Delsarte–Yudin and Cohn–Woo three-point bounds for 49 particles on the sphere S⁴ with the Riesz repulsion 1/√r

N = 49 classical particles lie on the unit sphere in ℝ⁵, and r is the chord between two. The energy E sums 1/√r over all 1176 pairs, and E₀ is its minimum.

Bounds are rounded outwards (lower ones down, upper ones up). The percentages that pairs and triples leave or close come from the printed bounds.

With t = x·y = 1 − r²/2, a pair has f(t) = 1/(2 − 2t)^(1/4). The zonal polynomials of S⁴ are P₁ = t, P₂ = (5t² − 1)/4, P₃ = (7t³ − 3t)/4, P₄ = (21t⁴ − 14t² + 1)/8, P₅ = (33t⁵ − 30t³ + 5t)/8, P₆ = (429t⁶ − 495t⁴ + 135t² − 5)/64, … By the addition theorem, each structure factor S_k = 1 + (2/49) Σ_pairs P_k(t) is a sum of squares. For h = Σ c_k P_k,
E = 1200.5 c₀ − 24.5 h(1) + Σ_pairs (f − h) + 24.5 Σ_(k≥1) c_k S_k,
so E₀ ≥ 1200.5 c₀ − 24.5 h(1) if h ≤ f and c₁, c₂, … ≥ 0.

Where should h touch f? The uniform moments are ⟨t^j⟩ = 0, 1/5, 0, 3/35, 0, 1/21, … If S₁ to S_m vanished, a particle's 48 partners would have Σ t^j = 49⟨t^j⟩ − 1 = −1, 44/5, −1, 16/5, −1, 4/3, … up to j = m. Rule m, the Gauss or Radau quadrature for these sums, puts w partners at each root t of a polynomial. As f's derivatives are nonnegative, its Hermite interpolant there is an h ≤ f. Each has c_k ≥ 0, and proves E₀ ≥ 24.5 Σ w f. The last column is the rule's own 1 + Σ w P_(m+1)(t), which no real configuration can make negative. All entries are calculated from the unrounded t and w.
m | polynomial | t (w) | f(t) | lower bound | S_(m+1)
1 | 48t + 1 | −0.021 (48) | 0.8366 | 983.8 | −11
2 | (t + 1)(235t − 39) | −1 (7.69), 0.166 (40.31) | 0.7071, 0.8799 | 1002.2 | −11
3 | 215t² + 20t − 39 | −0.475 (22.56), 0.382 (25.44) | 0.7630, 0.9484 | 1012.84 | −4.0
4 | (t + 1)(273t² − 38t − 39) | −1 (2.09), −0.315 (25.69), 0.454 (20.22) | 0.7071, 0.7853, 0.9782 | 1015.04 | −3.2
5 | 203t³ + 70t² − 67t − 10 | −0.711 (8.37), −0.137 (23.41), 0.504 (16.22) | 0.7352, 0.8143, 1.002 | 1015.949 | 0.12
At m = 6 the rule needs w = −0.14 at t = −1. Rule 5 has S₇ = 4.0, S₈ = 1.9, S₉ = −1.4, S₁₀ = 0.75, S₁₁ = 1.4. Imposing S_k ≥ 0 up to k = 20 gives 1016.018.

For an explicit h of degree 5, round the nodes to −0.7, −0.7, −0.1, −0.1, 0.5, 0.5 (doubled where h is tangent). Calculated unrounded and shown to 6 decimals, f's divided differences are
order 0: 0.736428, 0.736428, 0.821097, 0.821097, 1, 1
order 1: 0.108298, 0.141115, 0.186613, 0.298172, 0.5
order 2: 0.054694, 0.07583, 0.185932, 0.33638
order 3: 0.035227, 0.091751, 0.250746
order 4: 0.047103, 0.132496
order 5: 0.071161
h = 0.736428 + 0.108298(t + 0.7) + 0.054694(t + 0.7)² + 0.035227(t + 0.7)²(t + 0.1) + 0.047103(t + 0.7)²(t + 0.1)² + 0.071161(t + 0.7)²(t + 0.1)²(t − 0.5)
= 0.840819 + 0.208702t + 0.124493t² + 0.109169t³ + 0.12538t⁴ + 0.071161t⁵
= 0.876465 + 0.272432 P₁ + 0.166464 P₂ + 0.099349 P₃ + 0.047764 P₄ + 0.017251 P₅.
Here f − h = (t + 0.7)²(t + 0.1)²(t − 0.5)² f⁽⁶⁾(ξ)/720 ≥ 0, h(1) = 1.479725 and E₀ ≥ 1015.94.

Could real particles follow rule 5? Call its shells A, B, C. The polynomials ℓ_a = Σ ℓ_ak P_k that are 1 on shell a and 0 on the others are 0.1874 − 0.5254 P₁ + 1.1466 P₂, 0.4306 − 0.5634 P₁ − 2.1729 P₂, 0.3819 + 1.0889 P₁ + 1.0262 P₂. Sums of their products would be uniform averages, so a pair in shell c, at t, would carry 49 Σ ℓ_ak ℓ_bk P_k(t)/n_k − ℓ_a(1)δ_bc − ℓ_b(1)δ_ac triangles with the other sides a and b, where n_k = 1, 5, 14 counts harmonics. The table uses the unrounded t and ℓ, and takes each triangle on one of its sides.
ab on c | Gram determinant | count
AA on A | −1.239 | −0.06
AB on A | −0.17 | 0.859
AC on A | 0.244 | 6.575
BB on A | 0.429 | 13.197
BC on A | 0.32 | 9.35
CC on A | −0.376 | 0.293
BB on B | 0.938 | 9.53
BC on B | 0.727 | 8.156
CC on B | 0.403 | 4.717
CC on C | 0.494 | 8.259
The count is negative for AA on A. The count is positive, although a negative determinant forbids the triangle, for AB on A and CC on A.

For three distinct particles x, y, z let u = x·y, v = x·z, p = y·z − uv and q = (1 − u²)(1 − v²). The zonal polynomials of the azimuths about x become Q₀ = 1, Q₁ = p, Q₂ = (4p² − q)/3, Q₃ = 2p³ − pq, Q₄ = (16p⁴ − 12p²q + q²)/5, Q₅ = (16p⁵ − 16p³q + 3pq²)/3, … Averaged over triples, M_k[i, j] = 47⟨u^i v^j Q_k⟩ + ⟨u^(i+j) (1 − u²)^k⟩ is positive semidefinite, by the same addition theorem, and the Gram determinant requires q ≥ p². A semidefinite program adds this up to total degree D, and interval arithmetic verifies its bound.
D | moments | nearest shells t (w) with w > 0.06, uncertified | lower bound | seconds
10 | 66 | −0.76 (5.8), −0.42 (7.6), −0.07 (19.1), 0.51 (15.5) | no gain | 0.5
12 | 101 | −0.76 (5.9), −0.41 (7.3), −0.2 (1.9), −0.06 (17.5), 0.51 (15.5) | 1016.022 | 1.6
14 | 146 | …, −0.27 (5.1), −0.05 (15.9), 0.26 (0.5), 0.51 (15.1), 0.62 (0.1) | 1016.033 | 2.8
16 | 203 | …, −0.41 (6.4), −0.14 (14), 0.05 (6.1), 0.29 (0.6), 0.52 (14.8) | 1016.052 | 8.9

The best of 1000 numerical descents has, numerically, 24 kinds of site, with t from −0.988 to 0.638. Its verified energy gives 1016.052 ≤ E₀ ≤ 1016.193. Random positions average 1036.75, so the correlation energy (the amount that the upper bound saves) is 20.56. Pairs alone leave 0.85% of the correlation energy. Triples close 0% of that at D = 10, 2.3% at D = 12, 8.6% at D = 14 and 19.4% at D = 16, leaving 0.69%.

At D = 16 the gain over pairs (uncertified) falls to 94% without q ≥ p², 93% without M₀, 28% without M₁, 37% without M₂, 35% without M₃, 67% without M₄ and 55% without M₅. These tests don't cover the other constraints. S₁ to S₉ are 0, 0, 0, 0.0023, 0, 0.64, 3.2, 1.5, 0.085 in the relaxed optimum (where 0 means under 10⁻⁴) and 2.4×10⁻⁸, 0.00029, 0.0011, 0.0079, 0.034, 1.0, 2.7, 1.3, 0.38 in the trial. On the trial, the certificate's slack comes from penalized triangles (28%), M₅ (24%), M₄ (14%), M₂ (11%), M₃ (8%), M₆ (6%) and smaller terms (9%). No pair's slack can exceed the gap, so interval bounds on it show that a ground state has every r ≥ 0.29.